Weighted Anderson clusters for a spin-(2, ½, ½, ½) Heisenberg strip with four sites, one triangle and one hexagon per cell

Each cell n ∈ ℤ has spins aₙ, bₙ, cₙ and dₙ of lengths 2, ½, ½ and ½ (ħ = 1), and

H = Σₙ [aₙ·bₙ + aₙ·dₙ + dₙ·aₙ₊₁ + aₙ·aₙ₊₁ + bₙ·cₙ + cₙ·cₙ₊₁].

Bound the ground-state energy per cell, e, by sharing each coupling among its copies in a finite cluster, equally and then optimally.

Gaps come from the printed, rounded bounds.

If the translates of K add up to H, then e is at least K's lowest level. All bounds are verified and rounded outwards. On the consecutive sites c₁, d₁, a₂, b₂, c₂, d₂, a₃ (written c₁…a₃), equal shares give

K = a₂·b₂ + a₂·d₂ + (1/2) (d₁·a₂ + d₂·a₃) + a₂·a₃ + b₂·c₂ + c₁·c₂.

The lowest sectors of K begin at −8.124 for total spin ½ (20 multiplets), −8.774 for 3/2 (30), −7.512 for 5/2 (31) and −5.231 for 7/2 (26). So e ≥ −8.774.

The lowest multiplet has ⟨d₁·a₂⟩ = −1.06 and ⟨d₂·a₃⟩ = 1.00. To first order, moving part of a positive coupling to a copy with a higher mean raises the level. Optimizing and rounding gives

K = a₂·b₂ + a₂·d₂ + 0.2 d₁·a₂ + 0.8 d₂·a₃ + a₂·a₃ + b₂·c₂ + c₁·c₂.

The lowest sectors of K begin at −8.099 for total spin ½, −8.1942 for 3/2, −6.956 for 5/2 and −4.834 for 7/2. So e ≥ −8.195.

Matrix-product states of bond dimension χ give e ≤ −6.354 (χ = 2), −6.600 (χ = 4), −6.723 (χ = 8), −6.766 (χ = 16), −6.778 (χ = 32) and −6.781 (χ = 48). For 9 of the 11 clusters tried, picked by their results, the table has the lower bound with equal shares, that level's total spin, and the bound with optimized shares. A gap is the distance to −6.781 as a fraction of |e| ≈ 6.781.

cluster | spins | states | equal shares | total spin | gap | optimized | gap | time
a₁…c₂ | 7 | 800 | −7.998 | ½ | 18% | −7.998 | 18% | 0.02 s
a₁…d₂ | 8 | 1600 | −8.821 | 1 | 30% | −7.998 | 18% | 0.09 s
b₁…a₃ | 8 | 1600 | −8.797 | 1 | 30% | −8.124 | 20% | 0.07 s
c₁…b₃ | 8 | 1600 | −8.884 | 1 | 31% | −8.035 | 18% | 0.07 s
d₁…c₃ | 8 | 1600 | −8.821 | 1 | 30% | −7.998 | 18% | 0.09 s
c₁…c₃ | 9 | 3200 | −8.661 | 3/2 | 28% | −7.818 | 15% | 0.2 s
b₁…c₃ | 10 | 6400 | −8.741 | 1 | 29% | −7.818 | 15% | 0.3 s
c₁…d₃ | 10 | 6400 | −8.730 | 0 | 29% | −7.818 | 15% | 0.3 s
b₁…d₃ | 11 | 12800 | −8.815 | ½ | 30% | −7.818 | 15% | 2 s

So −7.818 ≤ e ≤ −6.781. The lower bound comes from the row c₁…c₃, by a separate certificate that is not printed. On c₁…c₃ optimizing gains 0.843. With the rest kept equal, reweighting aₙ·bₙ alone recovers 3% of the unrounded gain; dₙ·aₙ₊₁ alone, 98%; bₙ·cₙ alone, under 0.1%; cₙ·cₙ₊₁ alone, 0.2% (separate gains need not add up).

On b₁…c₃, the rounded shares below, listed from left to right, prove e ≥ −7.819. This cluster's −7.818 in the table above uses the shares before rounding. At the optimum, some state of the lowest level gives all copies of a term one mean. The means are uncertified.

term | copies' means at equal shares | new shares | common mean at the optimum | trial state
aₙ·bₙ | −1.08, −1.38 | 0.55, 0.45 | −1.229 | −1.232
aₙ·dₙ | −1.36 | 1 | −0.157 | 0.727
dₙ·aₙ₊₁ | −1.12, 0.97 | 0.02, 0.98 | −0.275 | −1.276
aₙ·aₙ₊₁ | −5.28 | 1 | −5.407 | −4.287
bₙ·cₙ | −0.63, −0.25, −0.22 | 0, 0.74, 0.26 | −0.313 | −0.336
cₙ·cₙ₊₁ | −0.31, −0.55 | 0.47, 0.53 | −0.437 | −0.377

With coupling J on cₙ·cₙ₊₁, the cluster c₁…a₃ has these rounded best shares. The upper bounds use χ ≤ 16.

J | equal-share bound | shares of dₙ·aₙ₊₁ | e ≥ | e ≤
0.25 | −8.372 | 0.1, 0.9 | −7.689 | −6.513
0.5 | −8.476 | 0.1, 0.9 | −7.851 | −6.589
1.5 | −9.116 | 0.2, 0.8 | −8.538 | −6.958
2 | −9.474 | 0.2, 0.8 | −8.895 | −7.158